Ground-state bootstrap of three planar rotors with ferromagnetic coupling

The angles φⱼ have period 2π, and nⱼ = −i ∂/∂φⱼ has no cut-off. H = n₁² + n₂² + 0.5n₃² + V, with
  V = −4 cos(φ₁ − φ₃) − 4 cos(φ₁ − φ₂) − 4 cos(φ₂ − φ₃) − 4 cos 3φ₁ − 4 cos 3φ₂ − 4 cos 3φ₃.
Bound the ground energy E₀ on both sides.

Bounds are rounded outwards (lower ones down, upper ones up). Gaps and growth factors come from the printed numbers.

The ground state is invariant under (φ₁, φ₂, φ₃) → (−φ₁, −φ₂, −φ₃) and (φ₁, φ₂) → (φ₂, φ₁). For an angle θ, write i[H, θ] = 2κm with [θ, m] = i, and V′ = i[m, V]. The stationarity of m sin tθ is the recursion 2κt⟨m cos tθ m⟩ = ⟨V′ sin tθ⟩ − ½κt³⟨cos tθ⟩. For instance, at t = 1:
  θ = 3φ₁: κ = 9, m = (1/3)n₁, V′ = (4 sin(φ₁ − φ₃) + 4 sin(φ₁ − φ₂) + 12 sin 3φ₁)/3
    ⟨m cos θ m⟩ = (12 − 27⟨cos 3φ₁⟩ + 4⟨cos(2φ₁ + φ₂)⟩ + 4⟨cos(2φ₁ + φ₃)⟩ − 4⟨cos(4φ₁ − φ₃)⟩ − 4⟨cos(4φ₁ − φ₂)⟩ − 12⟨cos 6φ₁⟩)/108
  θ = φ₁ − φ₃: κ = 1.5, m = (2n₁ − n₃)/3, V′ = (12 sin(φ₁ − φ₃) + 8 sin(φ₁ − φ₂) + 4 sin(φ₂ − φ₃) + 24 sin 3φ₁ − 12 sin 3φ₃)/3
    ⟨m cos θ m⟩ = (24 − 9⟨cos(φ₁ − φ₃)⟩ + 8⟨cos(φ₁ − φ₂)⟩ + 16⟨cos(φ₂ − φ₃)⟩ + 48⟨cos(2φ₁ + φ₃)⟩ + 24⟨cos(φ₁ + 2φ₃)⟩ − 24⟨cos(2φ₁ − 2φ₃)⟩ − 16⟨cos(2φ₁ − φ₂ − φ₃)⟩ − 8⟨cos(φ₁ + φ₂ − 2φ₃)⟩ − 48⟨cos(4φ₁ − φ₃)⟩ − 24⟨cos(φ₁ − 4φ₃)⟩)/36

For a real periodic F, H is the local energy ε = (H exp F)/exp F plus a positive form in the operators ∂ⱼ − ∂ⱼF. Take
  F = 0.4 cos(φ₁ − φ₃) + 0.3 cos(φ₁ − φ₂) + 0.4 cos(φ₂ − φ₃) + 0.3 cos 3φ₁ + 0.3 cos 3φ₂ + 0.5 cos 3φ₃
  ∂₁F = −0.4 sin(φ₁ − φ₃) − 0.3 sin(φ₁ − φ₂) − 0.9 sin 3φ₁
  ∂₂F = 0.3 sin(φ₁ − φ₂) − 0.4 sin(φ₂ − φ₃) − 0.9 sin 3φ₂
  ∂₃F = 0.4 sin(φ₁ − φ₃) + 0.4 sin(φ₂ − φ₃) − 1.5 sin 3φ₃
  ε = −1.7025 − 3.52 cos(φ₁ − φ₃) − 3.48 cos(φ₁ − φ₂) − 3.52 cos(φ₂ − φ₃) − 1.3 cos 3φ₁ − 0.27 cos(2φ₁ + φ₂) − 0.36 cos(2φ₁ + φ₃) − 0.27 cos(φ₁ + 2φ₂) − 0.3 cos(φ₁ + 2φ₃) − 1.3 cos 3φ₂ − 0.36 cos(2φ₂ + φ₃) − 0.3 cos(φ₂ + 2φ₃) − 1.75 cos 3φ₃ + 0.12 cos(2φ₁ − 2φ₃) + 0.12 cos(2φ₁ − φ₂ − φ₃) + 0.09 cos(2φ₁ − 2φ₂) + 0.08 cos(φ₁ + φ₂ − 2φ₃) + 0.12 cos(φ₁ − 2φ₂ + φ₃) + 0.12 cos(2φ₂ − 2φ₃) + 0.36 cos(4φ₁ − φ₃) + 0.27 cos(4φ₁ − φ₂) + 0.3 cos(φ₁ − 4φ₃) + 0.27 cos(φ₁ − 4φ₂) + 0.36 cos(4φ₂ − φ₃) + 0.3 cos(φ₂ − 4φ₃) + 0.405 cos 6φ₁ + 0.405 cos 6φ₂ + 0.5625 cos 6φ₃
A sum of squares proves ε ≥ −14.9, so E₀ ≥ −14.9.

At level L, an operator O combines products of up to L of V's exponentials, and of up to L − 1 with one nⱼ. Every state has ⟨O†O⟩ ≥ 0, and the ground state is stationary and has ⟨O†[H, O]⟩ ≥ 0 too. The least and greatest ⟨H⟩ that they allow bound E₀, by exactly checked semidefinite duals. The gap is from the lower bound to the best trial energy, relative to the zero-point energy, E₀ − min V ≈ 11.3.

L | operators | lower, from ⟨O†O⟩ alone | lower | upper | gap | seconds
1 | 16 | −14.40 | −13.92 | none | 0.11 | 0.1
2 | 118 | −12.706 | −12.697 | 2.84 | 0.0011 | 27

Trial states give E₀ ≤ −12.636 (a product state) and E₀ ≤ −12.685 (all |nⱼ| ≤ 13). With constraints left out at level 2:

restriction | lower | distance from the best trial energy grows by
no exponential multiplies an nⱼ | −12.757 | ×6.0
no new operator uses φ₁ − φ₃ or φ₂ − φ₃ | −12.751 | ×5.5
no new operator uses φ₁ − φ₂ | −12.702 | ×1.4

The constraints bound other means too. The last two columns are uncertified.

mean of | certified at level 2, with ⟨H⟩ ≤ the trial energy | an optimum of ⟨O†O⟩ ≥ 0 at level 1 | product state
cos(φ₁ − φ₂) | [0.8706, 0.8745] | 0.85 | 0.87
cos(φ₁ − φ₃) | [0.8922, 0.8954] | 0.88 | 0.89
cos 3φ₁ | [0.5305, 0.5354] | 0.60 | 0.54
n₁² | [1.741, 1.769] | 1.27 | 1.77

Second-order perturbation theory gives −18.22, which is provably too low. The harmonic approximation min V + ½Σω, with min V ≈ −24 and ω ≈ 6.50, 9.04, 9.80, gives −11.33, which is provably too high.